Saturation field of competing exchange on the stacked triangular lattice, J = (1, −3)

Spins 1/2 sit on the infinite stacked triangular lattice (identical layers directly above each other). Its 3D cell has one site (A), and A(1,0,0) is A shifted by (1,0,0) cells. Each cell's four bonds form two symmetry classes:
class 1, J₁ = 1: A–A(1,0,0), A–A(0,1,0), A–A(1,−1,0) (in a layer, making sheets)
class 2, J₂ = −3: A–A(0,0,1) (between layers, making chains)
H = Σ J Sᵢ·Sⱼ − h Σ Sᶻᵢ counts each bond once, with ħ = 1. Bound h*, the least h at which the fully polarized state is a ground state.

Bounds are rounded outwards (lower ones down, upper ones up), and a tiny safety margin can shift even round values. Gaps come from the printed bounds.

Let p₁, p₂ average the singlet projector Π = 1/4 − S·S by class, and n average ν = 1/2 − Sᶻ. A cell's energy exceeds the polarized state's by −3p₁ + 3p₂ + hn. Since 0 ≤ Πᵢⱼ ≤ νᵢ + νⱼ, and the antiferromagnetic couplings sum to 6 at A, h* ≤ 6.

Give a magnon, or one flipped spin, the amplitudes u = 1 on A, changing sign with each step along the second axis. A bond's Π is then (Δu)²/2, and by class Σ(Δu)² is 2 × 2² = 8 and 0. So h* ≥ 8/(2 × 1) = 4.

This optimized state lies below the polarized one for h under its entry, by interval arithmetic.
state | h* ≥
one magnon, with Bloch phases (120°, −120°, 0°) per cell | 4.500
A search for compact bound states of two, three or four magnons found none that beats one magnon.

Spread the coefficients of −3p₁ + 3p₂ + hn over a cluster to make an operator W, perhaps with added terms whose weights cancel over equivalent places. If W ≥ 0, then summing its symmetry copies shows that no state lies below the polarized one, so h* ≤ h. Here is one of 6 clusters tried with tuned weights, the best trade-off of bound and simplicity in its size range:
I, a class-2 bond with three of its 14 neighbours: A, A(0,0,1), A(−1,0,0), A(0,−1,0), A(−1,1,0)
The table has the best h at which a search by Newton's method certified each, to 0.001, with the number of free weights in brackets.
cluster | sites | equal weights | tuned weights | added pair terms | added three-site terms | gap relative to 4.500 | seconds
I | 5 | 6.001 | 4.501 (5) | 4.501 (11) | 4.501 (21) | 0.022% | 0.3

At h = 4.51, number the sites of I from 1 to 5 and share out these weights evenly:
Π, class 1, total −3: −1 over 1–3; −1 over 1–4, 1–5; −1 over 3–4, 3–5
Π, class 2, total 3: 3 over 1–2
ν, total 4.51: 1.502 over 1; 0.002 over 2; 1.502 over 3; 1.504 over 4, 5
With 1 to 5 flipped spins, W's lowest levels are 0.0020, 0.20, 0.78, 1.8, 4.5. Interval Cholesky factorization proves W ≥ 0.0019 outside the polarized state, where it vanishes, so h* ≤ 4.51. The table's 4.501 comes from a separate certificate at that h, with the weights tuned to seven decimals.

The best upper bound is the table's entry for I with tuned weights, whose certificate isn't printed. So 4.500 ≤ h* ≤ 4.501. The two sides are only 0.001 apart.